Barta bounds for the 3pσ level of LiH³⁺ at R = 1.2

An electron in ℝ³ has H = −½Δ − 3/r_A − 1/r_B in atomic units, with A and B fixed 1.2 apart. With ξ = (r_A+r_B)/1.2 and η = (r_B−r_A)/1.2, 3pσ is f(ξ)g(η), where f has one node and g has one node. We enclose its energy E without any integral.

Bounds are rounded outwards (lower ones down, upper ones up). Gaps come from the printed bounds.

For E = −(25/18)p², 2r_Ar_B(H−E) acts on fg as the sum of
X = −(ξ²−1)∂² − 2ξ∂ + p²(ξ²−1) − 4.8ξ and Y = −(1−η²)∂² + 2η∂ + p²(1−η²) − 2.4η.
X's second eigenvalue α and Y's second β grow with p and cancel at 3pσ, so α + β ≥ 0 at some p proves E ≥ −(25/18)p². Barta's inequality, applied between the nodes, keeps them within the ranges of Xf/f and Yg/g for trial functions with the right numbers of nodes. These ratios have poles unless Xf and Yg vanish at the nodes.

From below, take p = 0.828, t = (ξ−1)/(ξ+1) in [0,1), and f = (ξ+1)^(1.9) e^(−0.828ξ)h(t). Then Xf/f has the term (1.656×2.9 − 4.8)ξ ≥ 0.0024, and the rest is −5.0464 − 3.61t − [t(1−t)²h″ + (1 − 1.512t − 2.8t²)h′]/h. Put h = (t−0.398)exp(∫v dt) with v ≈ 0.1571, which makes Xf vanish at 0.398. That makes the rest
−2.6909 − 0.0940t + 0.1750t² − 0.0247t³,
whose turning and end values are −2.6909 at t = 0, −2.7040 at 0.29 and −2.6346 at 1. Adding the ξ term's 0.0024, α ≥ −2.702.
Put g = (η−0.48)exp(∫v dη) with v = ℓ + (η−0.48)(0.07), where ℓ ≈ 0.6237 has the least degree that makes Yg vanish at 0.48. Then Yg/g = 0.6856 − 2.4η − 0.6856η² − (1−η²)(0.4182 + 0.0826η + 0.0049η²) + 2η(0.5901 + 0.07η) − (−2.4588 − 1.2474η − 0.14η²), the last bracket coming from differentiating the factor (η−0.48). That is
2.7261 − 0.0550η + 0.0077η² + 0.0826η³ + 0.0049η⁴,
whose turning and end values are 2.7112 at η = −1, 2.7456 at −0.51, 2.7106 at 0.43 and 2.7664 at 1. So β ≥ 2.710, α + β ≥ 0.008, and E ≥ −(25/18)(0.828)² ≥ −0.9522. Here and below, coefficients are shown rounded, but each step and value uses the exact ones.

From above, take p = 0.8221, and f = (ξ+1)^(1.9193) e^(−0.8221ξ)h(t). Then Xf/f has the term (1.6442×2.9193 − 4.8)ξ ≤ −0.00008694, and the rest is −5.0750 − 3.6837t − [t(1−t)²h″ + (1 − 1.4498t − 2.8386t²)h′]/h. Put h = (t−0.40274)exp(∫v dt) with v ≈ 0.1542, which makes Xf vanish at 0.40274. That makes the rest
−2.7462 − 0.1527t + 0.1769t² − 0.0238t³,
whose turning and end values are −2.7462 at t = 0, −2.7814 at 0.48 and −2.7458 at 1. Adding the ξ term's −0.00008694, α ≤ −2.745.
Put g = (η−0.4783)exp(∫v dη) with v = ℓ + (η−0.4783)(0.0674), where ℓ ≈ 0.6202 has the least degree that makes Yg vanish at 0.4783. Then Yg/g = 0.6758 − 2.4η − 0.6758η² − (1−η²)(0.4131 + 0.0793η + 0.0045η²) + 2η(0.5879 + 0.0674η) − (−2.4585 − 1.2404η − 0.1348η²)
= 2.7212 − 0.0630η + 0.0023η² + 0.0793η³ + 0.0045η⁴,
whose turning and end values are 2.7118 at η = −1, 2.7438 at −0.54, 2.7005 at 0.50 and 2.7443 at 1. So β ≤ 2.745, α + β ≤ 0, and E ≤ −(25/18)(0.8221)² ≤ −0.9386.

At p = 0.828, α's floor −2.702 becomes −3.15 with the node 0.398 at 0.388 and −2.89 with the node 0.398 at 0.408. At p = 0.828, β's floor 2.710 becomes 2.24 with the node 0.48 at 0.43, 2.44 with the node 0.48 at 0.53 and 2.50 without the coefficient 0.07. Without (ξ+1)^(1.9), Xf/f would fall like −3.144ξ and give no bound.

Tuning p, the nodes and the polynomials in the two exponents, of the listed degrees in t and η, gives these bounds on E. It starts from a fit to the finite-difference results below. The slack is how far the floors lie under α and β at the true p.
degrees | lower | upper | gap/(−E) | slack under α, β | time
1, 1 | −0.976 | −0.918 | 6.1% | 0.01, 0.2 | 50 ms
1, 2 | −0.951 | −0.939 | 1.3% | 0.01, 0.03 | 50 ms
2, 3 | −0.94462 | −0.94405 | 0.060% | 0.0008, 0.001 | 50 ms
2, 4 | −0.94443 | −0.94423 | 0.021% | 0.0008, 8×10⁻⁶ | 60 ms
3, 5 | −0.944305 | −0.944294 | 0.0012% | 7×10⁻⁶, 8×10⁻⁶ | 70 ms
4, 7 | −0.94430256 | −0.94430238 | 1.9×10⁻⁵% | <10⁻⁶, <10⁻⁶ | 90 ms

Finite differences, uncertified, give E ≈ −0.944302 and α = −β ≈ −2.734, with f vanishing at t ≈ 0.401 and g vanishing at η ≈ 0.479.